Seven quantum particles joined as a network of 11 bonds: bounds from springs

Seven distinguishable particles of mass 1 move in the three-dimensional continuum at zero total momentum. They are bonded along 12, 14, 15, 16, 23, 26, 34, 36, 45, 46, 57, and H = Σpᵢ²/2mᵢ + Σ_bonds v(r), with ħ = 1. Bound the ground-state energy E for v = ln r and v = r.

Bounds are rounded outwards (lower ones down, upper ones up), and the constants in their formulas in the safe direction. Percentages come from the printed numbers.

If the kinetic energy is at least Σap², with each p conjugate to its bond, then E is at least the sum of the lowest levels e(a) of ap² + v. The naive split divides each particle's 1/2m equally among its bonds. Any springs kr²/2 on the bonds give a split that wastes nothing: if their ground state has ⟨r²⟩ = (3/2)D on a bond, then a = kD²/2 and p = Σₗ⟨rₗ·r⟩pₗ/⟨r²⟩ (optimized Hall–Post). In the tables D, a and e are rounded down in turn, and sums count each bond of a row. For k = 1 the normal modes' z = ω² solve (z² − 5z + 3)(z² − 8z + 14)(z² − 9z + 19) = 0, and are 0.697, 2.59, 3.38, 4.30, 5.41, 5.62, so Σω = ΣD ≈ 11.05.
bonds | naive a | D | a
12, 34 | 1/8 + 1/6 = 7/24 | 0.991007 | 0.491047
14 | 1/8 + 1/8 = 1/4 | 0.911165 | 0.415110
15, 45 | 1/8 + 1/6 = 7/24 | 1.030099 | 0.530551
16, 46 | 1/8 + 1/8 = 1/4 | 0.919923 | 0.423129
23 | 1/6 + 1/6 = 1/3 | 1.020171 | 0.520374
26, 36 | 1/6 + 1/8 = 7/24 | 0.958126 | 0.459002
57 | 1/6 + 1/2 = 2/3 | 1.323800 | 0.876223

For v = ln r, scaling gives e(a) ≥ 1.04433 + (ln a)/2. The best springs obey k ∝ 1/D, solved by iteration (0.06 s) and rounded.
bond | naive e | e at k = 1 | tuned k | D | a | e
12 (×2) | 0.4282 | 0.68872 | 0.91 | 1.03191 | 0.48450 | 0.68201
14 | 0.3511 | 0.60472 | 1 | 0.93517 | 0.43727 | 0.63072
15 (×2) | 0.4282 | 0.72741 | 0.83 | 1.12255 | 0.52294 | 0.72018
16 (×2) | 0.3511 | 0.61429 | 1 | 0.93570 | 0.43776 | 0.63128
23 | 0.4950 | 0.71772 | 0.87 | 1.07643 | 0.50403 | 0.70177
26 (×2) | 0.4282 | 0.65497 | 0.94 | 0.99139 | 0.46194 | 0.65816
57 | 0.8415 | 0.97826 | 0.52 | 1.80488 | 0.84697 | 0.96128
Summing over bonds gives E ≥ 4.9590 (naive), 7.67148 (k = 1) and 7.67703 (tuned k). Parabolas α + 0.508 kr²/2 that touch v lie above it, so envelope theory gives Σα + (3/2)Σω ≤ −1.0358 + 15.4305 × √0.508, and E ≤ 9.9622. A Gaussian with variances sD has ⟨H⟩ ≤ 3.8577/s + 5.5 ln s + 4.3835, so E ≤ 7.9328 at s = 0.701. Write it as exp(−ρ²/4s). Any function of this hyperradius ρ sees at most −0.85727∇² + 11 ln ρ − 11.202 in 18 dimensions, the operator that reproduces those terms, so E ≤ 7.8825.
Thus 7.67703 ≤ E ≤ 7.8825. Relative to ⟨T⟩ = 5.5, the three splits fall short by 53%, 3.8% and 3.7%, and the envelope misses by 38%. Tuning the springs closes 3% of the gap left at k = 1.

For v = r, scaling gives e(a) ≥ 2.3381 a^(1/3). The best springs obey k ∝ 1/√D, solved by iteration (0.06 s) and rounded.
bond | naive e | e at k = 1 | tuned k | D | a | e
12 (×2) | 1.550 | 1.84460 | 0.96 | 1.008736 | 0.488423 | 1.84131
14 | 1.472 | 1.74415 | 1 | 0.921088 | 0.424201 | 1.75679
15 (×2) | 1.550 | 1.89280 | 0.93 | 1.065019 | 0.527433 | 1.88908
16 (×2) | 1.472 | 1.75531 | 1 | 0.926875 | 0.429548 | 1.76414
23 | 1.621 | 1.88062 | 0.94 | 1.045152 | 0.513401 | 1.87218
26 (×2) | 1.550 | 1.80357 | 0.97 | 0.973469 | 0.459606 | 1.80436
57 | 2.042 | 2.23735 | 0.79 | 1.480895 | 0.866254 | 2.22883
Summing over bonds gives E ≥ 17.379 (naive), 20.45468 (k = 1) and 20.45558 (tuned k). Parabolas α + 0.805 kr²/2 that touch v lie above it, so envelope theory gives Σα + (3/2)Σω ≤ 7.221 + 16.101 × √0.805, and E ≤ 21.668. A Gaussian with variances sD has ⟨H⟩ ≤ 4.0251/s + 17.826 √s, so E ≤ 20.515 at s = 0.589. Functions of its hyperradius see at most −0.89447∇² + 4.2604 ρ in 18 dimensions, so E ≤ 20.502.
Thus 20.45558 ≤ E ≤ 20.502. Relative to the best upper bound, the three splits fall short by 15%, 0.23% and 0.23%, and the envelope misses by 5.7%. Tuning the springs closes 2% of the gap left at k = 1.